Consistent marginals for the spin-½ XYZ chain with a field along z and off-diagonal exchange

Each site n ∈ ℤ has a spin Sₙ of length ½ (ħ = 1), and

H = Σₙ [−SˣₙSˣₙ₊₁ − 0.75 SʸₙSʸₙ₊₁ − 0.8 SᶻₙSᶻₙ₊₁ − 0.5 Sᶻₙ + SᶻₙSˣₙ₊₁ + SˣₙSᶻₙ₊₁].

Bound the ground-state energy per site, e, by requiring a cluster's density matrix to look translation invariant.

Gaps and percentages come from the printed, rounded numbers, unless stated otherwise.

On S₁S₂S₃, sharing each term equally among its copies gives

K = −(1/2) (Sˣ₁Sˣ₂ + Sˣ₂Sˣ₃) − (3/8) (Sʸ₁Sʸ₂ + Sʸ₂Sʸ₃) − (2/5) (Sᶻ₁Sᶻ₂ + Sᶻ₂Sᶻ₃) − (1/6) (Sᶻ₁ + Sᶻ₂ + Sᶻ₃) + (1/2) (Sᶻ₁Sˣ₂ + Sˣ₁Sᶻ₂ + Sᶻ₂Sˣ₃ + Sˣ₂Sᶻ₃),

whose translates add up to H. The lowest of the 8 levels of K is −0.6907. So e ≥ −0.6907 (bounds are verified and rounded outwards). Averaged over translations, the true state has the same reduced density matrix (marginal) on S₁S₂ and S₂S₃, and minimizing ⟨K⟩ under that condition raises the bound to −0.6780. To see what matters, each row below requires one more operator to have the same mean on all its copies in the cluster. Each was picked for its gain and simplicity, from up to 13 tried at that step.

operator | copies' means in the previous optimal density matrix | e ≥ | part of the full gain so far
Sᶻₙ | 0.387, 0.321, 0.387 | −0.6864 | 34%
Sˣₙ | −0.315, −0.289, −0.315 | −0.6780 | 100%

The multipliers of these conditions add terms that cancel between translates. Rounded, they give the certificate

K′ = −0.5 Sˣ₁Sˣ₂ − 0.5 Sˣ₂Sˣ₃ − 0.375 Sʸ₁Sʸ₂ − 0.375 Sʸ₂Sʸ₃ − 0.4 Sᶻ₁Sᶻ₂ − 0.4 Sᶻ₂Sᶻ₃ + 0.2 Sᶻ₁ − 0.9 Sᶻ₂ + 0.2 Sᶻ₃ + 0.5 (Sᶻ₁Sˣ₂ + Sˣ₁Sᶻ₂) + 0.5 (Sᶻ₂Sˣ₃ + Sˣ₂Sᶻ₃) − 0.25 Sˣ₁ + 0.5 Sˣ₂ − 0.25 Sˣ₃.

The lowest of the 8 levels of K′ is −0.678501. So e ≥ −0.67851. The last row's −0.6780 uses the multipliers before rounding, in a separate certificate.

On S₁…S₄, equal shares give −0.68423, and equal marginals on S₁S₂S₃ and S₂S₃S₄ give −0.67491.

operator | copies' means in the previous optimal density matrix | e ≥ | part of the full gain so far | lost if only this row is dropped (from unrounded values)
SˣₙSˣₙ₊₁ | 0.059, 0.086, 0.059 | −0.68176 | 27% | under 0.1%
Sˣₙ | −0.315, −0.306, −0.306, −0.315 | −0.68158 | 28% | 47%
Sᶻₙ | 0.379, 0.361, 0.361, 0.379 | −0.67514 | 98% | 63%
SʸₙSʸₙ₊₁ | 0.044, 0.042, 0.044 | −0.67491 | 100% | 2%

Rounded, the multipliers of these conditions give

K″ = −0.37 Sˣ₁Sˣ₂ − 0.26 Sˣ₂Sˣ₃ − 0.37 Sˣ₃Sˣ₄ − 0.15 Sʸ₁Sʸ₂ − 0.45 Sʸ₂Sʸ₃ − 0.15 Sʸ₃Sʸ₄ − 0.27 Sᶻ₁Sᶻ₂ − 0.26 Sᶻ₂Sᶻ₃ − 0.27 Sᶻ₃Sᶻ₄ + 0.18 Sᶻ₁ − 0.43 Sᶻ₂ − 0.43 Sᶻ₃ + 0.18 Sᶻ₄ + 0.33 (Sᶻ₁Sˣ₂ + Sˣ₁Sᶻ₂) + 0.34 (Sᶻ₂Sˣ₃ + Sˣ₂Sᶻ₃) + 0.33 (Sᶻ₃Sˣ₄ + Sˣ₃Sᶻ₄) − 0.23 Sˣ₁ + 0.23 Sˣ₂ + 0.23 Sˣ₃ − 0.23 Sˣ₄.

The lowest of the 16 levels of K″ is −0.674942. So e ≥ −0.67495. The last row's −0.67491 uses the multipliers before rounding, in a separate certificate.

Matrix-product states of bond dimension χ give e ≤ −0.674359 (χ = 2) and −0.674402 (χ = 4 to 32). The best product state found has −0.658634, so the correlation energy is about 0.015768. The table's three lower bounds impose no condition, equal means for the terms of H, and equal marginals. The gap from the third to −0.674402 is given relative to the correlation energy.

cluster | states | no condition | terms of H | marginals | gap | time
S₁S₂ | 4 | −0.752 | −0.752 | −0.752 | 492% | 0.3 s
S₁S₂S₃ | 8 | −0.6907 | −0.6864 | −0.6780 | 23% | 0.02 s
S₁…S₄ | 16 | −0.68423 | −0.67512 | −0.67491 | 3.2% | 0.02 s
S₁…S₅ | 32 | −0.6818 | −0.67477 | −0.67451 | 0.68% | 0.04 s
S₁…S₆ | 64 | −0.6803 | −0.674483 | −0.674417 | 0.095% | 0.1 s
S₁…S₇ | 128 | −0.6794 | −0.674445 | −0.674406 | 0.025% | 2 s

Hence −0.674406 ≤ e ≤ −0.674402. The lower bound comes from the marginals on S₁…S₇, by a separate certificate that is not printed.

uncertified mean | optimum on 3 spins | on 7 | trial state
SˣₙSˣₙ₊₁ | 0.076 | 0.078 | 0.078
SʸₙSʸₙ₊₁ | 0.051 | 0.039 | 0.039
SᶻₙSᶻₙ₊₁ | 0.123 | 0.128 | 0.128
Sᶻₙ | 0.372 | 0.375 | 0.375
SᶻₙSˣₙ₊₁ + SˣₙSᶻₙ₊₁ | −0.279 | −0.277 | −0.277
Sˣₙ | −0.299 | −0.312 | −0.312

The optimum has entropy under 0.01 bits on S₁S₂S₃ but 0.16 on S₁S₂, a drop that no translation-invariant state can have. On S₁…S₇ the drop is 0.097 bits.

With coefficient g on O = SᶻₙSˣₙ₊₁ + SˣₙSᶻₙ₊₁, equal marginals within S₁…S₆ and freshly optimized trial states with χ ≤ 16 give:

g | e ≥ | e ≤ | product state | gap | ⟨O⟩ at the optimum | in the trial state
0.25 | −0.483623 | −0.483622 | −0.483621 | too little correlation energy | −0.202 | −0.202
0.5 | −0.541248 | −0.541241 | −0.538792 | 0.29% | −0.250 | −0.250
1 | −0.674417 | −0.674402 | −0.658634 | 0.095% | −0.277 | −0.277
1.5 | −0.816231 | −0.816189 | −0.781579 | 0.12% | −0.289 | −0.288
2 | −0.96231 | −0.96212 | −0.90547 | 0.34% | −0.295 | −0.295